Band gap of a local-pseudopotential model of virtual-crystal Ga0.5In0.5As in the zincblende structure

The lattice is face-centred cubic (F4̄3m), with a = 5.84 Å. In conventional axes, a primitive cell has Ga0.5In0.5 at (0, 0, 0), and As at (1/4, 1/4, 1/4). Reciprocal vectors G = (h, j, l) have integer entries that are all even or all odd, and a position τ has phase G·τ = 2π(hτ₁ + jτ₂ + lτ₃).

In eV, an electron has H = 4.41 |k + G|² + V, where |G|² = h² + j² + l², with no spin–orbit coupling and no cutoff on G. V(G) is the mean of w exp(−iG·τ) over the two atoms' positions τ. The model's form factors w vanish except at these G and their images under symmetry:

G | G² | w of Ga0.5In0.5 | w of As
(1, 1, 1) | 3 | −2.04 | −4.08
(2, 0, 0) | 4 | −1.54 | −2.9
(2, 2, 0) | 8 | 0.46 | −0.33
(3, 1, 1) | 11 | 1.02 | 0.48

The lowest four bands Eₙ(k) are filled. Bound the gap Δ = min E₅(k) − max E₄(k) over the whole zone.

Bounds on V, |k| and the bands are rounded outwards (lower ones down, upper ones up), and scaled squared distances up. Unless stated otherwise, percentages and bounds on Δ come from the printed numbers.

Each species' structure factor gives the Fourier coefficients:

G | count | Σ exp(−iG·τ), Ga0.5In0.5 | Σ exp(−iG·τ), As | V(G)
(1, 1, 1) | 8 | 1 | i | −1.02 − 2.04i
(2, 0, 0) | 6 | 1 | −1 | 0.68
(2, 2, 0) | 12 | 1 | 1 | 0.065
(3, 1, 1) | 24 | 1 | −i | 0.51 − 0.24i

With their counts, the sizes add up to about 36.6, and subdividing the cell proves V ≥ −16.8. Symmetry and time reversal leave 1/48 of the zone, a polyhedron with corners Γ = (0, 0, 0), L = (1/2, 1/2, 1/2), X = (1, 0, 0), U = (1, 1/4, 1/4), K = (3/4, 3/4, 0) and W = (1, 1/2, 0). There |k| ≤ 1.119, so beyond a cutoff H ≥ d(G) = 4.41(|G| − 1.119)² − 16.8. Once every d exceeds 14, the Ritz matrix minus Σ V|G⟩⟨G|V/(d − 14) over omitted waves (Schur) is a lower matrix, whose levels below 14 eV are lower bounds. Where a coarse search puts the edges, the two matrices give:

waves | next G² | least d | E₄ at Γ | E₅ at Γ
27 | 11 | 4 | ≤ 8.41, no lower bound | ≤ 9.31, no lower bound
59 | 16 | 20 | [7.74, 8.00] | [8.66, 8.92]
137 | 27 | 57 | [7.939, 7.952] | [8.8710, 8.8799]
283 | 43 | 114 | [7.946474, 7.946552] | [8.876283, 8.876345]

With 283 waves, the main points of the zone have these levels.

k | levels for V = 0 | lower bands, roughly | E₄ | E₅
Γ | 0, 13.23 (×8) | −3.7, 7.9, 7.9 | [7.94, 7.95] | [8.87, 8.88]
L | 3.31 (×2), 12.13 (×6) | −2.5, 2.6, 7.1 | [7.14, 7.15] | [9.54, 9.55]
X | 4.41 (×2), 8.82 (×4) | −2.1, 2.5, 6.0 | [5.95, 5.96] | [9.86, 9.87]
W | 5.51 (×4), 14.33 (×4) | −2.0, 2.7, 5.2 | [5.44, 5.45] | [12.78, 12.79]
U | 4.96 (×3), 9.37 (×2) | −2.1, 2.6, 4.9 | [6.28, 6.29] | [10.41, 10.42]

In between, H(k) − 4.41|k|² is affine in k. So on a tetrahedron, the top Ritz value in the centre's four valence states is convex, and its corner values bound E₄ from above. For E₅, add to the lower matrix a large multiple of the projector on the centre's four lowest states. That has rank four, so the least eigenvalue μ is still at most E₅. For any point c, μ − 4.41|k − c|² is concave in k, so its least value at the corners bounds the whole cell. With rounded entries, twelve tetrahedra give E₅ ≥ 8.49:

corners (worst 6 cells) | μ there | c | 4.41 × squared distance to c | least difference
Γ, (1/2, 0, 0), (1/2, 1/8, 1/8), (1/2, 1/4, 0) | 8.49, 10.43, 10.81, 11.22 | Γ | 0, 1.11, 1.25, 1.38 | 8.49
Γ, (1/4, 1/4, 1/4), (1/2, 1/8, 1/8), (1/2, 1/4, 0) | 8.51, 9.57, 10.83, 11.28 | Γ | 0, 0.83, 1.25, 1.38 | 8.51
Γ, (1/4, 1/4, 1/4), (3/8, 3/8, 0), (1/2, 1/4, 0) | 8.51, 9.63, 11.17, 11.46 | Γ | 0, 0.83, 1.25, 1.38 | 8.51
(1/2, 1/4, 0), L, U, W | 11.33, 8.72, 9.95, 12.29 | (0.56, 0.47, 0.47) | 1.21, 0.03, 1.29, 1.84 | 8.66
(1/2, 1/4, 0), L, K, W | 11.30, 8.73, 10.02, 12.29 | (0.53, 0.53, 0.45) | 1.25, 0.02, 1.32, 1.88 | 8.70
(1/2, 1/8, 1/8), L, U, (1/2, 1/4, 0) | 10.82, 8.82, 10.04, 11.21 | (0.57, 0.47, 0.47) | 1.08, 0.03, 1.25, 1.21 | 8.79

Conversely, E₄ ≥ 7.946474 at Γ and E₅ ≤ 8.876345 there too, so Δ ≤ 0.929871. The slack is the distance to that, as a share of its size. Now bisect the worst cell repeatedly, each half keeping its parent's bound if that is better. Here the corner values and distances aren't rounded.

tetrahedra | max E₄ ≤ | min E₅ ≥ | Δ ≥ | slack | time
3 + 3 | 11.47 | 7.71 | −3.76 | 504% | 0.6 s
12 + 12 | 9.22 | 8.49 | −0.73 | 179% | 3.4 s
50 + 50 | 8.13 | 8.81 | 0.68 | 27% | 14 s
200 + 200 | 7.9521 | 8.8762 | 0.9241 | 0.62% | 53 s
600 + 200 | 7.94663 | 8.87628 | 0.92965 | 0.024% | 66 s

So 0.92965 ≤ Δ ≤ 0.929871 eV in this model. Before rounding, the cutoff's uncertainty in the two levels behind the upper bound makes up 66% of this interval. Discarding the cells whose bounds rule them out puts the maximum within 0.24 of Γ and the minimum within 0.0022 of Γ, up to symmetry. The direct gap at Γ is at most 8.876345 − 7.946474 = 0.929871, and so within 0.000221 of Δ.

Measured from E₄ at Γ, band 5 at three of these points depends on the form factors as follows.

w set to 0 at | Γ | L | X
no shell | [0.92, 0.94] | [1.59, 1.61] | [1.91, 1.93]
G² = 3 | [0.00, 0.01] | [−0.86, −0.85] | [−3.76, −3.75]
G² = 4 | [0.82, 0.83] | [0.81, 0.82] | [0.84, 0.85]
G² = 8 | [0.72, 0.73] | [1.50, 1.51] | [1.90, 1.91]
G² = 11 | [0.00, 0.01] | [0.02, 0.03] | [0.94, 0.95]